Charge transfer with four strictly correlated electrons on 9 sites of a simple cubic lattice

A finite lattice model has four electrons, at most one per site. The sites are A (0,0,0), B (0,1,0), C (0,0,1), D (1,0,1), E (3,1,0), F (4,1,0), G (5,1,0), H (3,2,0), J (4,0,1). The Coulomb pair energy 60/r is rounded to w = 60, 42, 35, 30, 27, 24, 20, 19, 18, 17, 16, 15, 15, 14, 12, 12, 12 at squared distances r² = 1, 2, 3, 4, 5, 6, 9, 10, 11, 13, 14, 16, 17, 18, 25, 26, 27. For 0 ≤ x ≤ 0.7 the mean occupations are ρ = A 0.2, B 0.1 + x, C 0.1 + x, D 0.2, E 0.7, F 1 − x, G 0.7 − x, H 0.5, J 0.5. A plan is a mixture of configurations (lists of occupied sites) with these means, and V(x) is the least mean repulsion of any plan.

The pair energies are
   B  C  D  E  F  G  H  J
A 60 60 42 19 15 12 17 15
B    42 35 20 15 12 19 14
C       60 18 14 12 16 15
D          24 18 14 20 20
E             60 30 60 35
F                60 42 42
G                   27 35
H                      24

Lower bounds. For a potential u on the sites, let c be the least of repulsion minus summed u over the 126 configurations. Averaging over a plan gives V(x) ≥ c + Σ u_i ρ_i(x), a line of slope u_B + u_C − u_F − u_G. Each u below is optimal at the stated x, and a configuration that attains c is in brackets.
1. At x = 0, u = (2, 3, 0, 12, 110, 129, 77, 80, 66) has c = 196 − 318 = −122 (AEFG) and Σuρ = 336 − 203x, so V ≥ 214 − 203x.
2. At x = 0.7, u = (22, 17, 20, 21, 62, 35, 0, 41, 10) has c = 154 − 119 = 35 (ADFH) and Σuρ = 116.2 + 2x, so V ≥ 151.2 + 2x.
3. Lines 1 and 2 cross at x ≈ 0.31, where u = (2, 2, 0, 3, 67, 67, 27, 36, 17) has c = 196 − 163 = 33 (AEFG) and Σuρ = 160.5 − 92x, so V ≥ 193.5 − 92x.
4. Lines 1 and 3 cross at x ≈ 0.18, where u = (2, 3, 0, 12, 105, 106, 59, 75, 48) has c = 196 − 272 = −76 (AEFG) and Σuρ = 285.4 − 162x, so V ≥ 209.4 − 162x.
5. Lines 2 and 3 cross at x = 0.45, where u = (4, 5, 2, 3, 50, 35, 0, 29, 10) has c = 170 − 93 = 77 (AEHJ) and Σuρ = 91.6 − 28x, so V ≥ 168.6 − 28x.
6. Lines 1 and 4 cross at x ≈ 0.11, where u = (2, 3, 0, 12, 110, 116, 64, 80, 53) has c = 196 − 292 = −96 (AEFG) and Σuρ = 307.4 − 177x, so V ≥ 211.4 − 177x.
7. Lines 3 and 4 cross at x ≈ 0.23, where u = (2, 3, 0, 12, 76, 77, 37, 46, 26) has c = 196 − 192 = 4 (AEFG) and Σuρ = 195.2 − 111x, so V ≥ 199.2 − 111x.
8. Lines 3 and 5 cross at x ≈ 0.39, where u = (2, 2, 0, 3, 61, 46, 9, 33, 14) has c = 165 − 105 = 60 (AEGH) and Σuρ = 119.7 − 53x, so V ≥ 179.7 − 53x.
9. Lines 2 and 5 cross at x = 0.58, where u = (10, 5, 8, 9, 50, 35, 0, 29, 10) has c = 154 − 83 = 71 (ADFH) and Σuρ = 94.6 − 22x, so V ≥ 165.6 − 22x.
10. Lines 3 and 8 cross at x ≈ 0.35, where u = (2, 2, 0, 3, 67, 52, 12, 36, 17) has c = 186 − 138 = 48 (AEFJ) and Σuρ = 135 − 62x, so V ≥ 183 − 62x.
11. Lines 5 and 8 cross at x ≈ 0.44, where u = (2, 3, 0, 1, 57, 42, 7, 32, 12) has c = 165 − 98 = 67 (AEGH) and Σuρ = 109.7 − 46x, so V ≥ 176.7 − 46x.
12. Lines 8 and 11 cross at x ≈ 0.43, where u = (2, 3, 0, 3, 61, 46, 9, 34, 14) has c = 165 − 106 = 59 (AEGH) and Σuρ = 120.3 − 52x, so V ≥ 179.3 − 52x.

Upper bounds. At both ends, and wherever the highest line changes, a plan attains it:
x = 0: 0.2 AEFG + 0.2 DEFG + 0.2 EFHJ + 0.2 FGHJ + 0.1 BFHJ + 0.1 CEFG costs 0.2·196 + 0.2·206 + 0.2·263 + 0.2·230 + 0.1·156 + 0.1·194 = 214.
Lines 1 and 6, x = 2.6/26 = 0.1: 0.2 AEFG + 0.2 BFHJ + 0.2 DEFG + 0.1 CEFG + 0.1 CFHJ + 0.1 EFHJ + 0.1 EGHJ costs 0.2·196 + 0.2·156 + 0.2·206 + 0.1·194 + 0.1·153 + 0.1·263 + 0.1·211 = 193.7.
Lines 6 and 4, x = 2/15: 0.2 AEFG + 0.2 DEFG + 1/6 BFHJ + 2/15 CFHJ + 2/15 EGHJ + 1/15 BEFJ + 1/15 CEFH + 1/30 CEFG costs 0.2·196 + 0.2·206 + (1/6)·156 + (2/15)·153 + (2/15)·211 + (1/15)·186 + (1/15)·210 + (1/30)·194 = 187.8.
Lines 4 and 7, x = 10.2/51 = 0.2: 0.2 AEFG + 0.2 BEFJ + 0.2 CFHJ + 0.2 DEGH + 0.1 BFHJ + 0.1 CEFG costs 0.2·196 + 0.2·186 + 0.2·153 + 0.2·175 + 0.1·156 + 0.1·194 = 177.
Lines 7 and 3, x = 5.7/19 = 0.3: 0.2 BDEF + 0.2 CEGH + 0.2 CFHJ + 0.1 AEFG + 0.1 AFHJ + 0.1 BEFJ + 0.1 BEGJ costs 0.2·172 + 0.2·163 + 0.2·153 + 0.1·196 + 0.1·155 + 0.1·186 + 0.1·146 = 165.9.
Lines 3 and 10, x = 10.5/30 = 0.35: 0.2 BDEF + 0.2 CEGH + 0.15 AFHJ + 0.15 BEGJ + 0.15 CFHJ + 0.1 BCEF + 0.05 AEFJ costs 0.2·172 + 0.2·163 + 0.15·155 + 0.15·146 + 0.15·153 + 0.1·169 + 0.05·186 = 161.3.
Lines 10 and 8, x = 3.3/9 = 11/30: 0.2 BDEF + 1/6 AFHJ + 1/6 CEGH + 2/15 BCEF + 2/15 BEGJ + 2/15 CFHJ + 1/30 AEGJ + 1/30 CEHJ costs 0.2·172 + (1/6)·155 + (1/6)·163 + (2/15)·169 + (2/15)·146 + (2/15)·153 + (1/30)·146 + (1/30)·168 = 2404/15.
Lines 8 and 12, x = 0.4: 0.2 AFHJ + 0.2 BCEF + 0.1 BDEF + 0.1 BDEG + 0.1 BEGJ + 0.1 CEGH + 0.1 CEHJ + 0.1 CFHJ costs 0.2·155 + 0.2·169 + 0.1·172 + 0.1·135 + 0.1·146 + 0.1·163 + 0.1·168 + 0.1·153 = 158.5.
Lines 12 and 11, x = 2.6/6 = 13/30: 4/15 BCEF + 0.2 AFHJ + 0.2 BDEG + 1/6 CEHJ + 1/15 CFHJ + 1/30 BEGJ + 1/30 BFHJ + 1/30 CEGH costs (4/15)·169 + 0.2·155 + 0.2·135 + (1/6)·168 + (1/15)·153 + (1/30)·146 + (1/30)·156 + (1/30)·163 = 4703/30.
Lines 11 and 5, x = 8.1/18 = 0.45: 0.25 BCEF + 0.2 AFHJ + 0.2 BDEG + 0.2 CEHJ + 0.05 BCEG + 0.05 BFHJ + 0.05 CFHJ costs 0.25·169 + 0.2·155 + 0.2·135 + 0.2·168 + 0.05·134 + 0.05·156 + 0.05·153 = 156.
Lines 5 and 9, x = 3/6 = 0.5: 0.2 AFHJ + 0.2 BCEF + 0.2 BDEG + 0.2 CEHJ + 0.1 BCEJ + 0.1 BCFH costs 0.2·155 + 0.2·169 + 0.2·135 + 0.2·168 + 0.1·144 + 0.1·148 = 154.6.
Lines 9 and 2, x = 14.4/24 = 0.6: 0.3 BCEJ + 0.2 BCFH + 0.1 ADFH + 0.1 AEHJ + 0.1 BCEF + 0.1 BDEG + 0.1 CEHJ costs 0.3·144 + 0.2·148 + 0.1·154 + 0.1·170 + 0.1·169 + 0.1·135 + 0.1·168 = 152.4.
x = 0.7: 0.5 BCEJ + 0.2 ADFH + 0.2 BCEH + 0.1 BCFH costs 0.5·144 + 0.2·154 + 0.2·175 + 0.1·148 = 152.6.
Mixing neighbouring plans attains it in between, so V is exact throughout. Its greatest sag below its end-to-end chord is 22, and relative to that the largest gap was 61% with 2 lines, 18% with 3 or 4, 6.3% with 5 or 6, 6.2% with 7, 2.2% with 8, 0.52% with 9, 0.49% with 10 and 0.13% with 11.

At a kink two potentials are optimal, so their difference stops a combination of counts n from fluctuating:
x | slope | in every optimal plan
0.1 | −203 → −177 | n(FGJ) = 2
2/15 | −177 → −162 | n(ABCD) − n(F) = 0
0.2 | −162 → −111 | 29n(EFH) + 22n(GJ) = 80
0.3 | −111 → −92 | 10n(AC) + 9n(B) + n(DEJ) = 11, and also n(ABC) = 1
0.35 | −92 → −62 | n(FG) = 1
11/30 | −62 → −53 | 2n(EF) + n(GHJ) = 4
0.4 | −53 → −52 | n(BH) = 1
13/30 | −52 → −46 | n(ABC) − n(EF) = 0
0.45 | −46 → −28 | 9n(EFG) + 5n(H) + 4n(J) = 18, and also n(EFGH) = 2
0.5 | −28 → −22 | n(ACD) = 1
0.6 | −22 → 2 | n(FGJ) = 1
For any bias b between −162 and −111, V(x) − bx is least at x = 0.2.